Delsarte–Yudin bounds for 106 axes on ℝP³ with the Riesz repulsion 1/r⁴

N = 106 undirected axes in ℝ⁴ act as classical particles. Two at an angle θ have the distance r = sin θ. (As unit quaternions they are orientations of a rigid body, and θ is half the rotation angle.) The energy E sums 1/r⁴ over all 5565 pairs, and E₀ is its minimum.

Bounds are rounded outwards (lower ones down, upper ones up). Gaps come from the printed bounds, and shares of the gap are rounded so that they add up.

With t = cos²θ, a pair has f(t) = 1/(1 − t)². The zonal polynomials of ℝP³ are P₁ = (4t − 1)/3, P₂ = (16t² − 12t + 1)/5, P₃ = (64t³ − 80t² + 24t − 1)/7, P₄ = (256t⁴ − 448t³ + 240t² − 40t + 1)/9, P₅ = (1024t⁵ − 2304t⁴ + 1792t³ − 560t² + 60t − 1)/11, P₆ = (4096t⁶ − 11264t⁵ + 11520t⁴ − 5376t³ + 1120t² − 84t + 1)/13, … By the addition theorem, each structure factor S_k = 1 + (1/53) Σ_pairs P_k(t) is a sum of squares. For h = Σ c_k P_k,
E = 5618 c₀ − 53 h(1) + Σ_pairs (f − h) + 53 Σ_(k≥1) c_k S_k,
so E₀ ≥ 5618 c₀ − 53 h(1) if h ≤ f and c₁, c₂, … ≥ 0.

Where should h touch f? The uniform moments are ⟨t^j⟩ = 1/4, 1/8, 5/64, 7/128, 21/512, 33/1024, 429/16384, … If S₁ to S_m vanished, a particle's 105 partners would have Σ t^j = 106⟨t^j⟩ − 1 = 51/2, 49/4, 233/32, 307/64, 857/256, 1237/512, 14545/8192, … up to j = m. Rule m, the Gauss or Radau quadrature for these sums, puts w partners at each root t of a polynomial. As f's derivatives are nonnegative, its Hermite interpolant there is an h ≤ f. Each has c_k ≥ 0, and proves E₀ ≥ 53 Σ w f. The last column is the rule's own 1 + Σ w P_(m+1)(t), which no real configuration can make negative. All entries are calculated from the unrounded t and w.
m | polynomial | t (w) | f(t) | lower bound | S_(m+1)
1 | 70t − 17 | 0.243 (105) | 1.744 | 9707 | −19
2 | t(102t − 49) | 0 (51.92), 0.480 (53.08) | 1.000, 3.704 | 13171 | −13
3 | 768t² − 546t + 43 | 0.090 (74.79), 0.621 (30.21) | 1.208, 6.952 | 15921 | −8.7
4 | t(688t² − 640t + 111) | 0 (33.9), 0.231 (51.69), 0.700 (19.41) | 1.000, 1.689, 11.08 | 17827 | −5.6
5 | 2272t³ − 2560t² + 684t − 25 | 0.043 (54.07), 0.343 (36.63), 0.740 (14.29) | 1.093, 2.320, 14.80 | 18845 | −2.5
6 | t(400t³ − 504t² + 170t − 13) | 0 (22.42), 0.108 (40.99), 0.399 (28.96), 0.753 (12.63) | 1.000, 1.257, 2.769, 16.36 | 19124 | 2.0
At m = 7, 2816t⁴ − 2912t³ + 480t² + 100t − 7 has a root outside (0, 1). Rule 6 has S₈ = 6.6, S₉ = −4.8, S₁₀ = 2.0, S₁₁ = 0.75, S₁₂ = 1.2.

For an explicit h of degree 5, round the nodes to 0.05, 0.05, 0.35, 0.35, 0.75, 0.75 (doubled where h is tangent). Calculated unrounded and shown to 5 decimals, f's divided differences are
order 0: 1.10803, 1.10803, 2.36686, 2.36686, 16, 16
order 1: 2.3327, 4.1961, 7.28266, 34.08284, 128
order 2: 6.21134, 10.28852, 67.00046, 234.7929
order 3: 13.59061, 81.01705, 419.48111
order 4: 96.32348, 483.52009
order 5: 553.13801
h = 1.10803 + 2.3327(t − 0.05) + 6.21134(t − 0.05)² + 13.59061(t − 0.05)²(t − 0.35) + 96.32348(t − 0.05)²(t − 0.35)² + 553.13801(t − 0.05)²(t − 0.35)²(t − 0.75)
= 0.89748 + 6.85003t − 69.76173t² + 376.27655t³ − 761.04043t⁴ + 553.13801t⁵
= 4.35429 + 20.76877 P₁ + 30.46626 P₂ + 27.82994 P₃ + 16.99875 P₄ + 5.94191 P₅.
Here f − h = (t − 0.05)²(t − 0.35)²(t − 0.75)² f⁽⁶⁾(ξ)/720 ≥ 0, h(1) = 106.3599 and E₀ ≥ 18825.

Rule 6 violates S₉ ≥ 0. Linear programs go further, with h ≤ f proved in interval arithmetic.
degree | k > 6 held at S_k ≈ 0 | nearest shells t (w) with w ≥ 0.01, uncertified | lower bound | next S_k ≤ −0.002 (k ≤ 22) | seconds
9 | 9 | 0.148 (31.46), 0.414 (26.31), 0.755 (12.37) | 19156 | S₁₀ = −3.3 | 0.06
10 | 9, 10 | 0.23 (20.96), 0.438 (21.33), 0.757 (12.06) | 19186 | S₁₁ = −1.6 | 0.06
11 | 9, 10, 11 | 0.287 (19.14), 0.459 (16.91), 0.758 (11.88) | 19199 | S₁₄ = −1.8 | 0.07
14 | 9, 10, 11, 14 | 0.296 (18.75), 0.462 (16.22), 0.758 (11.87) | 19200 | S₁₇ = −1.5 | 0.07
22 | 9, 10, 11, 14, 17, 18 | 0.299 (18.47), 0.463 (16), 0.758 (11.86) | 19201 | – | 0.1

The best of 1000 numerical descents has, numerically, 11 kinds of site, with t from 0 to 0.810. Its verified energy gives 19201 ≤ E₀ ≤ 19338. Relative to the upper bound, the gap is 50% at degree 1, 32% at 2, 18% at 3, 7.8% at 4, 2.5% at 5, 1.1% at 6, 0.94% at 9, 0.79% at 10, 0.72% at 11, 0.71% at 14 and 0.71% at 22.

Of the remaining gap of 137, Σ (f − h) supplies 59.5% (all shares are uncertified, and from unrounded values). Here the trial's pairs are assigned to the relaxed optimum's nearest shell in t:
r | partners, relaxed | partners, trial | share of gap
0.492 | 11.9 | 12.06 | 52.4%
0.733 | 16.0 | 16.02 | 6.6%
0.837 | 18.5 | 19.02 | 0.4%
0.936 | 20.3 | 14.6 | 0.1%
0.971 | 15.0 | 18.91 | under 0.1%
0.994 | 18.9 | 15.91 | under 0.1%
1.000 | 4.49 | 8.49 | under 0.1%
The S_k supply 40.5%, with 6.5% from those that the next table leaves out. Forbidding P_k at degree 22 adds the last column to the relative gap. A 0 means zero within the solvers' tolerance.
k | c_k | relaxed S_k | trial S_k | share of gap | loss
1 | 22.8 | 0 | 0.00065 | 0.6% | 66%
2 | 34.5 | 0 | 0.0014 | 1.9% | 45%
4 | 23.3 | 0 | 0.0022 | 2.0% | 15%
5 | 11.4 | 0 | 0.0084 | 3.7% | 6.7%
6 | 3.18 | 0 | 0.096 | 11.9% | 1.2%
7 | 0 | 3.1 | 3.4 | 0% | 0
8 | 0 | 2.7 | 1.7 | 0% | 0
9 | 0.605 | 0 | 0.39 | 9.3% | 0.33%
10 | 0.598 | 0 | 0.20 | 4.6% | 0.22%

No slack term can exceed the gap, so a ground state has every r ≥ 0.26 (by interval bounds on the last f − h; the trial's least is 0.436) and S₁ ≤ 137/(53c₁) ≤ 0.12.